Particular solutions in a convex heptagon

The vertices are A(6, 0), B(8, 3), C(7, 4), D(5, 5), E(2, 4), F(0, 2) and G(0, 1), anticlockwise. Enclose the lowest eigenvalues of the continuum −∇² with hard walls.

Bounds are rounded outwards (lower ones down, upper ones up), and the relative error ε is rounded up.

In polar coordinates about a corner, with θ = 0 on the next side and continuous across the polygon, write [ν] = J_ν(0.899r) sin νθ. If ν is a multiple of 180°/angle, this vanishes on both adjacent sides. The sum u of the terms below solves −∇²u = 0.899²u exactly, and is fitted to be small on the walls. Every fit starts from an accurate finite-element estimate of the level.

corner | angle | terms | r, θ at (4.5, 2.5) | value there
A | 114.23° | 1.72[1.576] − 0.8[3.152] | 2.915, 64.7° | 0.9390
B | 101.31° | 1.3[1.777] | 3.536, 53.1° | 0.6219
C | 161.57° | −0.12[1.114] − 0.72[2.228] + 1.11[3.342] | 2.915, 57.5° | −0.3285
D | 135° | 0.44[4/3] + 0.58[8/3] | 2.550, 60.3° | 0.2822
E | 153.43° | 0.58[1.173] + 0.5[2.346] − 0.59[3.519] | 2.915, 104.0° | 0.0632
F | 135° | −0.41[4/3] + 1.15[8/3] | 4.528, 96.3° | −0.5205
G | 99.46° | −0.32[1.810] | 4.743, 27.9° | −0.0549

side | u at its midpoint, corner by corner | proved bound on its size along the side
AB | 0.2573 − 0.1800 − 0.3089 + 0.1974 + 0.0419 = 0.0077 | 0.020
BC | 0.044 − 0.014 − 0.398 + 0.319 + 0.064 = 0.015 | 0.028
CD | −0.043 + 0.149 − 0.197 + 0.029 + 0.095 = 0.033 | 0.036
DE | 0.081 + 0.199 + 0.028 − 0.234 − 0.050 = 0.024 | 0.036
EF | 0.060 − 0.407 + 0.364 + 0.103 − 0.097 = 0.023 | 0.034
FG | −0.0033 − 0.2684 + 0.2351 + 0.0087 + 0.0459 = 0.0180 | 0.019
GA | −0.062 − 0.380 + 0.166 + 0.394 − 0.099 = 0.019 | 0.027

On the disc of radius 2.2 about (4.5, 2.5), the angular mean of u is 1.002 J₀(0.899r), whose square integrates to 1.002²π×2.2²(J₀² + J₁²), with J₀ = 0.237 and J₁ = 0.578 at the rim. So ‖u‖ ≥ 2.44. Then ε = (wall maximum)√area/‖u‖ ≤ 0.036√26/2.44 ≤ 0.076, and Moler–Payne puts a level between 0.899²/(1 ± ε), in [0.751, 0.875]. It is λ₁, since finite elements prove λ₂ ≥ 1.60. Longer sums, with the wavenumber refitted, give:

terms | relative error ε | lower | upper | time
16 | 0.051 | 0.776 | 0.860 | 0.2 s
24 | 0.0076 | 0.812 | 0.826 | 0.3 s
32 | 0.00081 | 0.8182 | 0.8197 | 0.3 s
40 | 2.6×10⁻⁵ | 0.818926 | 0.818970 | 0.5 s
48 | 4.5×10⁻⁶ | 0.8189441 | 0.8189516 | 0.5 s

With one corner left out and all 32 terms placed at the others, ε is 0.030 without E (ν = 1.173), 0.026 without D (ν = 4/3), 0.017 without A (ν = 1.576), 0.015 without C (ν = 1.114), 0.0045 without F (ν = 4/3), 0.0021 without B (ν = 1.777) and 0.0010 without G (ν = 1.810).

Higher levels are enclosed in the same way, and numbered by finite-element bounds on their neighbours.

level | the one before ≤ | the next ≥ | ε, 48 terms | enclosure
2 | 0.819 | 2.42 | 2.2×10⁻⁵ | 1.620774 to 1.620847
3 | 1.63 | 2.66 | 2.4×10⁻⁵ | 2.45214 to 2.45227
4 | 2.46 | 3.69 | 6.5×10⁻⁵ | 2.69693 to 2.69730